Critical couplings of the well e^(−r) − r e^(−4r), from Birman–Schwinger traces

In the continuum in three dimensions, H = −∇² − g v(r) (ħ = 1, mass ½), with v(r) = e^(−r) − r e^(−4r). Bound states with ℓ = 0 appear at couplings g₁ < g₂ < …. Bound the first two from the sums Tₙ = Σⱼ gⱼ⁻ⁿ, then repeat for v multiplied by e^(−r) and for v multiplied by r.

Bounds are rounded outwards (lower ones down, upper ones up). Percentages come from the printed numbers.

At zero energy the reduced radial function obeys f″ = −g v f. Starting from f(∞) = 1, it is regular when the Jost function D(g) = f(0) vanishes. In f = Σ(−g)ⁿfₙ, with f₀ = 1, each fₙ₊₁ is v fₙ integrated twice from infinity. With D = Σ(−g)ⁿdₙ:

v f₀ = e^(−r) − r e^(−4r)
f₁ = e^(−r) − (1/32 + r/16)e^(−4r)
d₁ = 1 − 1/32 = 31/32 = 0.96875
v f₁ = e^(−2r) − (1/32 + 17r/16)e^(−5r) + (r/32 + r²/16)e^(−8r)
f₂ = e^(−2r)/4 − (73/4000 + 17r/400)e^(−5r) + (7/32768 + r/1024 + r²/1024)e^(−8r)
d₂ = 1/4 − 73/4000 + 7/32768 = 950123/4096000 ≈ 0.2319636
d₃ ≈ 0.02465702, d₄ ≈ 0.001474448, d₅ ≈ 0.00005644468

Decimals are shown rounded, and later steps use unrounded values. D is the determinant Π(1 − g/gⱼ) of a positive kernel, so T₁ = d₁, T₂ = d₁T₁ − 2d₂, and so on by Newton's identities:

T₂ = 961/1024 − 950123/2048000 = 971877/2048000 ≈ 0.4745493
T₃ = 30128187/65536000 − 29453813/131072000 + 2356014967/31850496000 ≈ 0.3089760
T₄ ≈ 0.2993205 − 0.1100782 + 0.02388649 − 0.005897791 ≈ 0.2072310
T₅ ≈ 0.1396386

Positivity means Tₙ^(−1/n) < g₁ < Tₙ₋₁/Tₙ. By Bonferroni's inequalities, the first zero of D cut off at order n is a lower bound for odd n and an upper one for even n. A validated node count gives 1.4825797 < g₁ < 1.4825798, and brackets give each printed bound's relative error, from the middle of that interval.

n | Tₙ^(−1/n) | Tₙ₋₁/Tₙ | zero at order n
1 | 1.03 (31%) | none | 1.03 (31%)
2 | 1.451 (2.1%) | 2.05 (38%) | 1.87 (26%)
3 | 1.4791 (0.23%) | 1.536 (3.6%) | 1.467 (1.1%)
4 | 1.48213 (0.030%) | 1.4910 (0.57%) | 1.48350 (0.062%)
5 | 1.482514 (0.0044%) | 1.4841 (0.10%) | 1.482543 (0.0025%)

Four traces also define a 2×2 Ritz problem, (T₁ − gT₂)(T₃ − gT₄) = (T₂ − gT₃)², or g² − 18.82690g + 25.78046 = 0. Its roots G₁ ≈ 1.48675 and G₂ ≈ 17.3401 give g₁ ≤ 1.4868, 2.0 times closer than T₃/T₄, and g₂ ≤ 17.35. Taking G₂⁻⁴ ≈ 0.0000111 out of T₄ raises that trace's bound from 1.482130 to g₁ ≥ 1.482149, which removes 4.2% of its error. Taking G₁⁻² ≈ 0.45240 out of T₂ gives g₂ ≥ 6.71, which is 16% below the node count's g₂ ≈ 8.0024.

For v multiplied by e^(−r):
v f₀ = e^(−2r) − r e^(−5r)
f₁ = e^(−2r)/4 − (2/125 + r/25)e^(−5r)
d₁ = 1/4 − 2/125 = 117/500 = 0.234
v f₁ = e^(−4r)/4 − (2/125 + 29r/100)e^(−7r) + (2r/125 + r²/25)e^(−10r)
f₂ = e^(−4r)/64 − (173/85750 + 29r/4900)e^(−7r) + (7/125000 + r/3125 + r²/2500)e^(−10r)
d₂ = 1/64 − 173/85750 + 7/125000 = 4686583/343000000 ≈ 0.01366351
d₃ ≈ 0.0003548554, d₄ ≈ 5.187095×10⁻⁶
T₂ = 13689/250000 − 4686583/171500000 = 4704071/171500000 ≈ 0.02742899
T₃ ≈ 0.006418383 − 0.003197261 + 0.001064566 ≈ 0.004285688
T₄ ≈ 0.00100285099 − 0.00037477614 + 0.00008303616 − 0.00002074838 ≈ 0.0006903626
Then g² − 77.33978g + 440.3848 = 0, so 6.1693 ≤ g₁ ≤ 6.190 and, from T₂, 27.4 ≤ g₂ ≤ 71.2.

For v multiplied by r:
v f₀ = r e^(−r) − r²e^(−4r)
f₁ = (2 + r)e^(−r) − (3/128 + r/16 + r²/16)e^(−4r)
d₁ = 2 − 3/128 = 253/128 ≈ 1.976563
v f₁ = (2r + r²)e^(−2r) − (3r/128 + 33r²/16 + 17r³/16)e^(−5r) + (3r²/128 + r³/16 + r⁴/16)e^(−8r)
f₂ = (7/8 + r + r²/4)e^(−2r) − (5667/200000 + 7803r/80000 + 267r²/2000 + 17r³/400)e^(−5r) + (57/524288 + 21r/32768 + 27r²/16384 + r³/512 + r⁴/1024)e^(−8r)
d₂ = 7/8 − 5667/200000 + 57/524288 ≈ 0.8467737
d₃ ≈ 0.1546687, d₄ ≈ 0.01558633
T₂ = 64009/16384 − 1387354061/819200000 ≈ 2.213252
T₃ ≈ 4.37463067 − 1.67370118 + 0.46400597 ≈ 3.164935
T₄ ≈ 6.255693 − 1.874124 + 0.3057123 − 0.06234533 ≈ 4.624936
Then g² − 9.741735g + 6.187915 = 0, so 0.681909 ≤ g₁ ≤ 0.6831 and, from T₂, 3.77 ≤ g₂ ≤ 9.06.

In these two cases node counts give g₁ ≈ 6.1712 and 0.682005, and g₂ ≈ 32.750 and 4.3981, so g₂/g₁ goes from 5.40 to 5.31 and 6.45. Bargmann's 1/T₁ now falls short of g₁ by 31% and 26%, and T₂^(−1/2) by 2.2% and 1.4%.